The magnetization curve of a spin-½ Heisenberg strip with three sites, two squares and one hexagon per cell

Each cell n ∈ ℤ has spins aₙ, bₙ and cₙ of length ½ (ħ = 1), and

H = H₀ − h Sᶻ_total, with H₀ = Σₙ [2 (aₙ·bₙ + aₙ·aₙ₊₁) − aₙ·cₙ − cₙ·aₙ₊₂ − bₙ·bₙ₊₁].

Bound M, the ground state's Sᶻ per cell, for h ≥ 0.

Bounds on energies, M and h are rounded outwards (lower ones down, upper ones up). Widths come from the printed bounds.

Let e(h) be the ground-state energy per cell. At h = 2.8, the translates of

K = a₂·b₂ + a₃·b₃ − a₂·c₂ − c₁·a₃ + 2 a₂·a₃ − b₂·b₃ − 1.4 aᶻ₂ − 1.4 aᶻ₃ − 1.4 bᶻ₂ − 1.4 bᶻ₃ − 1.4 cᶻ₁ − 1.4 cᶻ₂

add up to H. The lowest sectors of K begin at −2.191 for total Sᶻ = 0 (20 states), −3.513 for 1 (15), −(66 + 5√33)/20 ≈ −4.7361 for 2 (6) and −3.95 for 3 (1). So e(2.8) ≥ −4.737.

Below, L ≤ e comes in the same way from clusters of up to ten spins, with the best added operator that cancels between translates. These are separate certificates, which are not printed, and L(2.8) = −4.375 improves on the bound from K. A matrix-product state with ⟨H₀⟩ ≤ ε and magnetization m (both rounded safely) gives e ≤ U = ε − hm, rounded up. Reversing all spins shows that M ≥ 0 for h > 0. A ground state at h is a trial state at h′, so (h′ − h)M ≤ U(h) − L(h′), and the best h′ on each side gives the last column. A cluster certificate proves M = 1.5 for h > 4.373.

h | ε | m | U | L | proved M
0 | −1.8918 | 0 | −1.8918 | −1.933 | within ±0.33
0.4 | −1.7922 | 0.4844 | −1.9859 | −2.023 | 0.13 to 0.80
0.8 | −1.601 | 0.8157 | −2.2535 | −2.303 | 0.57 to 1.05
1.2 | −1.4622 | 0.9588 | −2.6127 | −2.692 | 0.77 to 1.10
1.6 | −1.374 | 1.0227 | −3.0103 | −3.101 | 0.88 to 1.14
2 | −1.2924 | 1.0682 | −3.4288 | −3.504 | 0.93 to 1.19
2.4 | −1.1998 | 1.1103 | −3.8645 | −3.928 | 0.97 to 1.24
2.8 | −1.0881 | 1.1532 | −4.317 | −4.375 | 1.01 to 1.28
3.2 | −0.9476 | 1.2 | −4.7876 | −4.85 | 1.07 to 1.31
3.6 | −0.7618 | 1.2545 | −5.278 | −5.347 | 1.12 to 1.34
4 | −0.4871 | 1.3266 | −5.7935 | −5.845 | 1.18 to 1.40
4.4 | 0.25 | 1.5 | −6.35 | −6.35 | 1.5

The trial magnetization rises at every step of this grid until it saturates.

At h = 2, the rows 0.8 and 2.8 give (−2.303 + 3.4288)/1.2 ≤ M ≤ (−3.4288 + 4.375)/0.8. That interval depends on the cluster (a run of sites in the order a₁, b₁, c₁, a₂, …) as follows.

best of up to three clusters of each length, by the sum of both L | L(0.8) | L(2.8) | M(2) | width, as a part of saturation | time
b₁…a₃ | −2.737 | −4.737 | 0.57 to 1.5 | 62% | 0.1 s
a₁…a₃ | −2.383 | −4.487 | 0.87 to 1.33 | 31% | 0.3 s
c₁…a₄ | −2.339 | −4.481 | 0.90 to 1.32 | 28% | 0.5 s
c₁…b₄ | −2.323 | −4.475 | 0.92 to 1.31 | 26% | 1 s
first table (up to 10 spins) | −2.303 | −4.375 | 0.93 to 1.19 | 17% | 12 s

The rounded table can't prove an exactly flat plateau, but it limits how wide one can be. A state of magnetization M has ⟨H₀⟩ ≥ L + hM for every row of the first table. To be a ground state it must lie at or below every trial energy, which is possible only between the fields listed here for chosen values of M.

M | ⟨H₀⟩ ≥ | lowest h | highest h
0 | −1.933 | 0 | (−1.7922 + 1.933)/0.4844 ≤ 0.30
1/2 | −1.823 | (−1.823 + 1.8918)/0.5 ≥ 0.13 | (−1.601 + 1.823)/(0.8157 − 0.5) ≤ 0.71
1 | −1.492 | (−1.492 + 1.601)/(1 − 0.8157) ≥ 0.59 | (−1.0881 + 1.492)/(1.1532 − 1) ≤ 2.64